Searching for the best lower bound from a fixed number of operators: two As–H σ bonds and one lone pair of arsine with the three bonds at As in one plane

Arsine (AsH₃, SMILES [AsH3]), with the three bonds at As in one plane. Bond lengths in Å: As–H2, As–H3 1.50. We keep 6 electrons in 5 delocalized RHF/def2-SVP orbitals, named by their main parts, and freeze the other 30. Filled in the mean field: 1 = σ(As–H2) + σ(As–H3), 2 = σ(As–H2) − σ(As–H3), 3 = p(As). Empty: 4 = σ*(As–H2) + σ*(As–H3), 5 = σ*(As–H2) − σ*(As–H3).

Let a_p and b_p remove an up and a down electron from orbital p, and E_pq = a_p†a_q + b_p†b_q. Then H = Σ h_pq E_pq + ½ Σ (pq|rs) (E_pq E_rs − δ_qr E_ps) is defined by these rounded integrals, with h_pq = h_qp and (pq|rs) = (qp|rs) = (rs|pq). Any others are set to zero. That can drop small repulsion integrals, apart from their mean field, which we add to h. With that and the rounding, this H is only a model of the active space. Energies are in millihartree.
h11 = −2518, h22 = −2277, h33 = −1938, h44 = −1829, h55 = −1646, h14 = −161, h25 = −45
(11|11) = 446, (11|22) = 418, (11|33) = 349, (11|44) = 421, (11|55) = 380, (22|22) = 422, (22|33) = 319, (22|44) = 407, (22|55) = 389, (33|33) = 379, (33|44) = 321, (33|55) = 325, (44|44) = 431, (44|55) = 380, (55|55) = 393
(12|12) = 146, (13|13) = 45, (14|14) = 78, (15|15) = 41, (23|23) = 14, (24|24) = 85, (25|25) = 74, (34|34) = 24, (35|35) = 15, (45|45) = 99
(11|14) = 30, (11|25) = −11, (22|14) = −16, (22|25) = −27, (33|14) = 53, (33|25) = 40, (44|14) = −2, (44|25) = −45, (55|14) = −12, (55|25) = −8
(12|15) = −26, (12|24) = −84, (12|45) = 105, (13|34) = 29, (14|25) = 53, (15|24) = 47, (15|45) = −40, (23|35) = 11, (24|45) = −82

E₀ is the lowest energy of this finite-basis H for 6 electrons with total spin 0. ⟨H⟩ is linear in the moments γ_pq = ⟨E_pq⟩ and Γ(pq|rs) = ⟨E_pq E_rs⟩ − δ_qr γ_ps, the spin-free one- and two-electron reduced density matrices (RDMs). As H is real, we can take the state to be real, with γ_pq = γ_qp and Γ(pq|rs) = Γ(rs|pq) = Γ(qp|sr). Minimizing ⟨H⟩ over all values of the moments that meet a chosen set of necessary conditions is a semidefinite program, and gives a lower bound (the variational 2-RDM method, or bootstrap).

Our operators are the excitations E_pq, the triplet excitations M_pq = √6 b_p†a_q, the singlet pairs S_pq = b_q a_p + b_p a_q, the triplet pairs T_pq = √6 a_q a_p, the hole pairs S† and T†, and c_p = √2 a_p and c†. The square roots only clear fractions. Averaging a state over all directions of its spin leaves γ and Γ unchanged, so we always do so, for trial states too. Then γ and Γ determine the averages of our operators' products. Normal ordering gives
⟨M_pq†M_rs⟩ = 3δ_pr γ_qs − Γ(qp|rs) − 2Γ(qs|rp)
⟨S_pq†S_rs⟩ = Γ(pr|qs) + Γ(ps|qr)
For holes, add 2δ_pq w_rs + 2δ_rs w_pq − δ_ps w_rq − δ_rq w_ps to each Γ(pq|rs), where w = δ − γ.

The N-representability conditions that we impose are:
- Sum rules, two for the number of electrons and one for the total spin: Σ γ_pp = 6, Σ_r Γ(pq|rr) = 5γ_pq and Σ_r Γ(pr|rq) = −γ_pq.
- Box bounds: 0 ≤ γ_pp ≤ 2, 0 ≤ Γ(pp|qq) ≤ 4, and any other γ is within ±1 and Γ within ±2.
- ⟨A†A⟩ ≥ 0 for each single operator A above.
- The square O†O has ⟨O†O⟩ ≥ 0 for every real combination O of the operators in a chosen basis, so that their moment matrix ⟨A†B⟩ is positive semidefinite. It has a block for each type of operator, and the constant 1 counts as type E. Complete blocks give the P (S, T), Q (S†, T†) and G (E, M) conditions.

This H is small enough to diagonalize, so we do that first. To make a trial state, we take the main kets of the exact lowest state, and optimize and round their amplitudes. This trial state, which we don't normalize, gives an upper bound. In its kets, pq creates the singlet pair a_p†b_q† + a_q†b_p†, and pp creates a_p†b_p†.
ψ = 200|11 22 33⟩ − 16|11 33 44⟩ − 11|11 33 55⟩ − 11|22 33 44⟩ + 8|12 33 45⟩ − 5|11 22 44⟩ − 5|22 33 55⟩ − 2|11 22 55⟩ + 2|33 44 55⟩ − |11 25 33⟩ − |14 25 33⟩
Its energy is U ≈ −8310.786, and its correlation energy, counted from its first ket, is 26. The orbitals hold 1.99, 1.97, 2.00, 0.03 and 0.01 electrons. By the gap we mean U minus the lower bound, and by a gain or loss a rise or fall of the lower bound. We also solve with complete blocks beforehand, and use that bound and E₀ to judge our progress and decide when to stop.

We start with the operators that come nearest to annihilating ψ, those whose ⟨A†A⟩ in ψ is under 0.1 times its average over all states with this number and spin:
Block E: all but the constant, E11, E22, E33, E41, E42, E43, E51, E52 and E53
Block M: all but M41, M42, M43, M51, M52 and M53
Block S: all but S11, S12, S13, S22, S23 and S33
Block S†: all but S44†, S45† and S55†
Block T: all but T12, T13 and T23
Block T†: all but T45†
Block c: c4, c5
Block c†: c1†, c2†, c3†
The bound is then −9325.

We may add 10 operators, and want the smallest gap. We first choose them greedily. At each step we look for single operators or small groups that would rule out the current minimizer, and shortlist them, mainly by cheap estimates that use ψ. We try each candidate by solving again, and keep the one that raises the bound most per operator. Those that we show or work through are picked afterwards: the winner, and a sample that favours large gains and violations. Choices are made before rounding, and ties or very near ties are broken arbitrarily. Gains, losses and computed bounds follow from the rounded gaps, so a very small gain or loss shows as zero. Moments, matrix entries, weights and other diagnostics are each rounded from unrounded values, so they can disagree in the last digits, or show as zero when small. Numbers are computed in floating point unless they are called proved. Proved bounds are rounded outwards, and the windows between them come from the printed numbers, as do percentages. By the minimizer we mean the optimal moments, taken near their analytic centre if they aren't unique.

In tables, O combines the new operators, and perhaps some already in the basis, so that its square has a negative average at the minimizer.

Steps 1 and 2, showing only what we keep:
step | gap | add | O | ⟨O†O⟩ | in ψ | gain
1 | 1014 | M42 | M15 + M24 − M42 | −18 | 4.5 | 469
2 | 545 | S55† | S11† + S22† + S55† | −12 | 3.4 | 239

The dual solution is a certificate: it writes ⟨H⟩ as the bound plus nonnegative terms, such as weighted squares. A term's slack is its value in ψ, so the slacks add up to the gap and show where the bound, or ψ, falls short. In a tight certificate, an operator's square can therefore have a large weight only if the operator nearly annihilates ψ. A certificate's split into squares isn't unique, so squares that we quote in different places can come from different splits.

Step 3. The gap is 306. We try 22 candidates, and show 7.
Slack in each block or other part of the certificate, leaving out any that rounds to zero: box bounds 274, E 3, M 16, S† 13.
Terms with most slack, taking at most one from each block: 78(2 + Γ(14|14)) has 148; 41(2 + Γ(15|24)) has 79; 24(2 + Γ(34|34)) has 47.
The off-diagonal moments that lower the minimizer's energy most, relative to ψ, are Γ(15|24) = −2 (−0.07 in ψ; coefficient 94 in ⟨H⟩, counting every term with this moment), Γ(14|14) = −2 (−0.11 in ψ; coefficient 78 in ⟨H⟩), Γ(34|34) = −2 (−0.05 in ψ; coefficient 24 in ⟨H⟩) and Γ(25|25) = −0.28 (−0.11 in ψ; coefficient 74 in ⟨H⟩).
add | O | ⟨O†O⟩ | in ψ | gain
E41 | E14 + 0.6 E41 | −1.7 | 0.59 | 164
E42 | E15 + 0.6 E42 | −1.7 | 0.63 | 75
E51 | E24 + 0.6 E51 | −1.6 | 0.64 | 70
E52 | E14 − 0.3 E52 | −0.20 | 0.25 | 27
M41 | M14 − 0.6 M41 | −5.1 | 1.8 | 229
S11 | S44 + 0.6 S11 | −3.3 | 1.2 | 130
S44† | S33† + 0.6 S44† | −3.4 | 1.3 | 196
We keep M41. The new certificate has M41 in the square of M25 + 0.95 M14 + 0.37 M22 − 0.19 M41 + …, with weight 74, and its cross terms with M41 supply all of the coefficient 78 of Γ(14|14) in ⟨H⟩.

Step 4. The gap is 76.9. We try 17 candidates, and show 7.
(a) The minimizer has Γ(34|34) = −2 (−0.05 in ψ; coefficient 24 in ⟨H⟩), γ33 = 2.00, γ44 = 0.05, Γ(33|44) = 0.10 and Γ(34|43) = −0.05. For O = M34 − 0.6 M43,
⟨O†O⟩ = [3γ44 − 2Γ(33|44) − Γ(34|43)] + 0.36[3γ33 − 2Γ(33|44) − Γ(34|43)] + 3.6Γ(34|34) = 0.00 + 2.11 − 7.20 = −5.09, against 2.0 in ψ.
Adding M43 would constrain Γ(34|34), whose box-bound term has slack 47. It gains 45.3.
(b) The minimizer has Γ(33|33) = 2.00 and Γ(44|44) = 0.02. For O = S33† + 0.6 S44†,
⟨O†O⟩ = [4 − 4γ33 + 2Γ(33|33)] + 0.36[4 − 4γ44 + 2Γ(44|44)] + 2.4Γ(34|34) = 0.00 + 1.38 − 4.80 = −3.42, against 1.3 in ψ.
Adding S44† would constrain Γ(34|34), whose box-bound term has slack 47. It gains 53.8.
(c) The minimizer has Γ(15|15) = −0.28 (−0.05 in ψ; coefficient 41 in ⟨H⟩) and Γ(14|25) = −0.23 (−0.10 in ψ; coefficient 106 in ⟨H⟩). For A = M15, B = M42 and C = M51,
⟨A†A⟩ = 3γ55 − 2Γ(11|55) − Γ(15|51) = 0.06
⟨A†B⟩ = −2Γ(14|25) − Γ(15|24) = 0.61, ⟨B†B⟩ = 3γ22 − 2Γ(22|44) − Γ(24|42) = 5.80
⟨A†C⟩ = −3Γ(15|15) = 0.83, ⟨B†C⟩ = −2Γ(12|45) − Γ(15|42) = 0.07, ⟨C†C⟩ = 3γ11 − 2Γ(11|55) − Γ(15|51) = 5.83
So O = A − 0.1B − 0.1C has ⟨O†O⟩ = −0.11, against 0.051 in ψ.
Adding M51 gains 7.7.
Gains from other candidates: E43 → 43.3; M52 → 12.0; S22 → 1.5; S33 → 41.9.
We keep S44†. To see why S22† and S44† go together, note that S22†|11 33 44⟩ = S44†|11 22 33⟩. These kets have amplitudes −16 and 200 in ψ, so they cancel in S22† + 0.08 S44†. Its square averages to 0.012 in ψ, against 0.037 for S22† alone. The new certificate has S44† in the square of S22† + 0.6 S11† + 0.52 S33† + 0.14 S44† + …, with weight 81, and its cross terms with S44† supply all of the coefficient 24 of Γ(34|34) in ⟨H⟩.

If a square averages to −v at the minimizer, forcing it up to zero should raise the bound by about kv²/2, where k is its stiffness. A new operator often gains more than that, since it allows other squares too. One extra solve gives the stiffness of every square: 1/k = gᵀ(∇²Φ)⁻¹g, where g is the gradient of that average with respect to the independent moments, and Φ = −μ Σ log det is the interior-point solver's barrier, summed over the blocks and scalar inequalities, at the central path's point with μ = gap/200. These estimates can be a poor guide, so we leave them out at steps where box bounds account for much of the gap, and out of a step's table, or its set of worked examples, if that has an estimate far above the gap.

Step 5. The gap is 23.07. We try 16 candidates, and show 9.
Off the diagonal, the energy is lowered most by Γ(14|25) = −0.23 (−0.10 in ψ; coefficient 106 in ⟨H⟩), Γ(15|24) = −0.20 (−0.07 in ψ; coefficient 94 in ⟨H⟩) and Γ(25|25) = −0.23 (−0.11 in ψ; coefficient 74 in ⟨H⟩).
The minimizer has Γ(24|54) = 0.0084 (0.001 in ψ; coefficient −164 in ⟨H⟩), Γ(25|52) = −0.0281 (−0.004 in ψ; coefficient 74 in ⟨H⟩), Γ(44|44) = 0.0119 (0.020 in ψ), Γ(22|55) = 0.0436, Γ(23|53) = 0.000, Γ(33|33) = 1.99 and Γ(34|34) = −0.106. For O = S44 − 0.9 S25 + 0.05 S33,
⟨O†O⟩ = 2Γ(44|44) + 0.81[Γ(22|55) + Γ(25|52)] + 0.005Γ(33|33) − 3.6Γ(24|54) + 0.2Γ(34|34) − 0.18Γ(23|53) = 0.0238 + 0.0126 + 0.0100 − 0.0302 − 0.0212 + 0.0000 = −0.0050, against 0.042 in ψ.
Adding S33 would give the enlarged matrix the lowest eigenvalue −0.0046, whose eigenvector's square has stiffness 3000, which suggests a gain of 0.03. It gains 0.15.
Other candidates:
add | lowest eigenvector of the enlarged matrix | eigenvalue −v | eigenvector's square in ψ | k | kv²/2 | gain
E52 | 0.7 E14 + 0.7 E25 + 0.2 E52 − 0.1 E44 + … | −0.033 | 0.028 | 1400 | 0.76 | 1.07
M51 | 0.7 M15 + 0.7 M24 − 0.1 M51 − 0.1 M42 + … | −0.12 | 0.064 | 570 | 4.1 | 5.92
M52 | 0.7 M25 + 0.7 M14 − 0.2 M52 − 0.1 M41 + … | −0.15 | 0.067 | 670 | 7.5 | 10.23
S11 | 0.8 S44 + 0.6 S55 + 0.1 S14 + 0.1 S11 + … | −0.038 | 0.053 | 480 | 0.35 | 0.48
S11, S22 | 0.7 S55 + 0.6 S44 + 0.1 S22 + 0.1 S11 + … | −0.10 | 0.024 | 430 | 2.2 | 1.60
S11, S22, S33 | 0.7 S55 + 0.7 S44 + 0.1 S22 + 0.1 S11 + … | −0.11 | 0.023 | 430 | 2.6 | 1.97
S12 | S45 + 0.2 S12 − 0.2 S24 − 0.1 S15 | −0.052 | 0.032 | 1600 | 2.2 | 3.41
S45† | S12† + 0.2 S45† − 0.1 S24† − 0.03 S15† | −0.089 | 0.030 | 2500 | 10 | 15.60
We keep S45†. Note that S12†|12 33 45⟩ = −2 S45†|11 22 33⟩ and S12†|14 25 33⟩ = S45†|11 22 33⟩. In ψ, |12 33 45⟩, |14 25 33⟩ and |11 22 33⟩ have amplitudes 8, −1 and 200, so they cancel in S12† + 0.085 S45†. Its square averages to 0.00002 in ψ, against 0.014 for S12† alone. The new certificate has S45† in the square of S12† − 0.16 S24† + 0.1 S45† − 0.04 S15†, with weight 399, and its cross terms with S45† supply 80 of the coefficient 94 of Γ(15|24) in ⟨H⟩.

Steps 6 to 10, showing only what we keep:
step | gap | add | O | ⟨O†O⟩ | in ψ | gain
6 | 7.47 | E52 | E14 + 0.2 E52 | −0.044 | 0.050 | 1.90
7 | 5.57 | M52 | M25 + 0.8 M14 − 0.1 M41 − 0.1 M52 | −0.045 | 0.0026 | 1.12
8 | 4.45 | E41 | E25 + 0.9 E14 + 0.2 E41 + 0.2 E52 | −0.047 | 0.040 | 1.37
9 | 3.08 | M51 | M24 + 0.9 M15 + 0.4 M54 − 0.1 M42 − 0.08 M51 | −0.028 | 0.013 | 1.16
10 | 1.920 | S22 | S55 + 0.7 S44 + 0.1 S22 | −0.033 | 0.019 | 0.332

With 10 operators added, the bound is −8312.374 and the gap is 1.588.

Later choices can make earlier ones redundant, so we next try swaps. We take out each of the added operators in turn, try up to 20 likely others in its place, and list the best of them. For up to seven rounds we make the best swap, unless it gains very little. After the first round, a table may show only the best swap and a random sample of the others.

Swap 1. The gap is 1.588.
take out | gap without it | put in | gap then
E41 | 2.916 | S11 | 2.669
E52 | 2.828 | S11 | 2.668
M41 | 3.28 | S12 | 2.501
M42 | 3.07 | E42 | 2.138
M51 | 2.747 | E42 | 1.947
M52 | 3.37 | S12 | 2.428
S22 | 1.920 | E42 | 1.724
S44† | 51.1 | M43 | 4.98
S45† | 1.945 | S11 | 1.599
S55† | 33.3 | S33 | 4.39
These swaps would gain very little, if anything, so we stop.

A greedy search favours the blocks that it has already opened. So for each block that lacks more than 5 operators at the start, we also try filling it first, and using the others only once it stops gaining. In both stages we undo any last steps that gain little per operator. These are the operators picked, with the gap after each:
Block E first: E41 → 666; E42 → 330; E52 → 186.3; E51 → 102.5; E43 → 57.3; E53 → 30.1; E22 and E33 → 29.13; S44† → 13.95; S55† → 9.81.
Block M first: M42 → 545; M41 → 311; M52 → 170.5; M51 → 83.4; M43 → 37.5; M53 → 9.44; S44† → 7.11; E52 → 5.63; S55† → 3.55; E41 → 2.377.
Block S first: S12 → 643; S22 → 341; S11 → 115.3; S33 → 38.3; E41 → 13.21; S44† → 8.95; S45† → 5.37; S55† → 2.734; E52 → 1.448; M41 → 1.342.
We also try a beam search, with a tighter shortlist. It extends each basis by only its most promising candidates, and keeps the best four such bases of each size, counting those with equal gaps as one. It picks these, with the gap after each: M42 → 545; S55† → 306; S44† → 109.6; S45† → 8.41; E52 → 5.67; S22 → 4.76; E41 → 3.50; S12 → 2.593; S11 and S33 → 1.447.

We can also work downwards, by completing blocks and then repeatedly dropping the new operators that the certificate needs least, until few enough are left:
blocks completed | new operators | gap with them all | left after pruning | gap
all | 34 | 0.581 | E41, E52, M41, S11, S12, S22, S33, S44†, S45†, S55† | 1.342

The best choice that we kept is E41, E52, M41, S11, S12, S22, S33, S44†, S45† and S55†, with a gap of 1.342 against the greedy 1.588. It has 7 operators in common with the greedy choice.

Completing every block, which gives all of P, Q and G, would leave a gap of 0.581. Adding the T1 and T2 conditions as well, ⟨O†O + OO†⟩ ≥ 0 for every cubic O, would leave 0.103.

The sum-of-squares certificate for the conditions that we chose, rounded to rational numbers and verified in exact arithmetic, proves E₀ ≥ −8312.129. These are some of its main squares:
weight | operator | slack
269 | S45 − 0.26 S24 − 0.15 S15 + 0.09 S12 | 0.08
256 | S12† − 0.24 S24† − 0.18 S15† + 0.09 S45† | 0.04
90 | S22† + 0.68 S11† − 0.43 S14† − 0.39 S25† + … | 0.08
87 | S44 + 0.79 S55 − 0.34 S25 − 0.26 S14 + … | 0.08
67 | M44 + 0.91 M55 + 0.22 M14 + 0.15 M11 + … | 0.08
66 | M22 + 0.84 M11 + 0.28 M14 + 0.11 M55 + … | 0.16
Note that S45|12 33 45⟩ = −2 S12|11 22 33⟩ and S45|14 25 33⟩ = S12|11 22 33⟩. In ψ, |12 33 45⟩, |14 25 33⟩ and |11 22 33⟩ have amplitudes 8, −1 and 200, so they cancel in S45 + 0.085 S12. Its square averages to 0.00003 in ψ, against 0.014 for S45 alone.
Since S12† puts an electron into the nearly full orbital 1, it nearly annihilates ψ, and its square averages to only 0.014 there.
Since S22† puts an electron into the nearly full orbital 2, it nearly annihilates ψ, and its square averages to only 0.037 there.

With the trial state, we have proved −8312.129 ≤ E₀ ≤ −8310.785, a window of 1.344, or 5.2% of ψ's correlation energy. Our earlier diagonalization gave E₀ ≈ −8310.888, so the lower bound is off by 1.241 and the upper by 0.103.